A Peierls distortion of the Hubbard model on the two-leg ladder at n = 1

Spin-½ electrons move on an infinite one-dimensional lattice with sites A, B, C and D in each cell. Each cell's bonds, with the far end's cell offset in brackets, are of two types:
  α (legs): A–C, B–D, C–A(1), D–B(1), with t = 1
  β (rungs): A–B, C–D, with t = 0.5
Each site has three bonds.

  H = −Σ_bonds t T_ij + Σ_sites (U/2) q_i²,

with T_ij = Σ_σ (c†_iσ c_jσ + h.c.) and q_i = n_i − 1. Here U = 4. There is n = 1 electron per site, and e is the ground-state energy per site. A static distortion multiplies t by 1 + u on A–C and D–B(1), and by 1 − u on B–D and C–A(1), at an elastic cost Ku² per site, with |u| ≤ 1. For which K does the minimum of Φ = e(u) + Ku² provably lie at u ≠ 0, and where?

Bounds on e, Φ and |u| are rounded outwards (lower ones down, upper ones up), and the limits on K down. Gaps come from the printed numbers.

Lower bounds come from Anderson's argument. In a symmetry-averaged state equivalent terms have equal means, so one cell of H has the same mean as any cluster operator h with the same total coefficient for each type of term. That mean is at least the lowest level of h over all particle numbers. All sites are equivalent. At u ≠ 0 only the symmetries that keep the distortion count, so some types split. The coefficients are optimized on the sites A0 C0 D0 A1, and then on A0 B0 C0 D0 A1 B1 C1 D1, there with T_ij and S_i·S_j allowed on further pairs (S_i the spin at i), in 6 s a point. Sites are named by position, so B1 is site B of cell 1. Upper bounds are from matrix-product states of bond dimension up to 56. The gap between the two is given relative to the energy 0.5973 that the undistorted trial state gains over uncorrelated sites, filled at random so as to minimize just the on-site terms. These have energy 0.

At u = 0, with sites numbered from 1 as listed, the coefficients on four sites round to
  h = −4(T_12 + T_24)/2 − T_23 + 0.97(q_1² + q_4²)/2 + 7.06 q_2² − 0.03 q_3².
With 0, 1, 2, … electrons the lowest levels are about 8.00, −0.22, −2.88, −3.178, −3.179, −3.178, −2.88, −0.22, 8.00. The proved minimum gives e ≥ −3.1787/4 ≥ −0.7947.

At u = 0.5, the coefficients on four sites round to
  h = −3 T_12 − T_24 − T_23 + 2.05 q_1² + 5.95 q_2².
The levels are about 8.00, 0.22, −3.639, −3.686, −3.686, −3.686, −3.639, 0.22, 8.00. The proved minimum gives e ≥ −3.6857/4 ≥ −0.9215.

The table's other lower bounds, including all those on 8 sites, come from separate certificates that are not shown. Unless stated otherwise, what follows uses the better lower bound in each row.
u | lower bound, 4 sites | lower bound, 8 sites | upper bound | gap
0 | −0.7947 | −0.6930 | −0.5973 | 16%
0.1 | −0.7981 | −0.7019 | – | –
0.2 | −0.8107 | −0.7272 | −0.6711 | 9.4%
0.3 | −0.8357 | −0.7660 | −0.7265 | 6.6%
0.4 | −0.8730 | −0.8156 | −0.7888 | 4.5%
0.5 | −0.9215 | −0.8740 | −0.8568 | 2.9%
0.6 | −0.9796 | −0.9396 | −0.9297 | 1.7%
0.8 | −1.1198 | −1.0895 | −1.0881 | 0.23%
1 | −1.2846 | −1.2607 | – | –

The lattice distorts if some trial state has Φ below the lower bound at u = 0:
  u = 0.2: −0.6711 is too high
  u = 0.3: (−0.6930 + 0.7265)/0.3² proves it for K < 0.372
  u = 0.4: (−0.6930 + 0.7888)/0.4² proves it for K < 0.598
  u = 0.5: (−0.6930 + 0.8568)/0.5² proves it for K < 0.655
  u = 0.6: (−0.6930 + 0.9297)/0.6² proves it for K < 0.657
  u = 0.8: (−0.6930 + 1.0881)/0.8² proves it for K < 0.617
So u ≠ 0 for every K < 0.657. The bound from four sites would reach K < 0.458. If the trial energy at u = 0 were exact, the limit would be 1.845.

A symmetry reverses u, and e is concave in u since H is linear in it. So between grid points e lies above the chords of the lower bounds. At K = 0.53 the best trial state has Φ ≤ −1.0881 + 0.53 × 0.8² ≤ −0.7489.
range of u | slope of the chord | Φ is at least | verdict
0 to 0.1 | −0.089 | −0.6968 | excluded
0.1 to 0.2 | −0.253 | −0.7060 | excluded
0.2 to 0.3 | −0.388 | −0.7183 | excluded
0.3 to 0.4 | −0.496 | −0.7308 | excluded
0.4 to 0.5 | −0.584 | −0.7415 | excluded
0.5 to 0.6 | −0.656 | −0.7488 | excluded
0.6 to 0.8 | −0.7495 | −0.7549 | possible
0.8 to 1 | −0.856 | −0.7504 | possible
Solving for the crossings, and rounding outwards, leaves 0.6 ≤ |u| ≤ 0.86.

At K = 0.36, u = 0.8 gives Φ ≤ −0.8577, which leaves 0.79 ≤ |u| ≤ 1. At K = 1, u = 0.3 gives Φ ≤ −0.6365, which leaves |u| ≤ 0.47. At K = 3, u = 0 gives Φ ≤ −0.5973, which leaves |u| ≤ 0.22.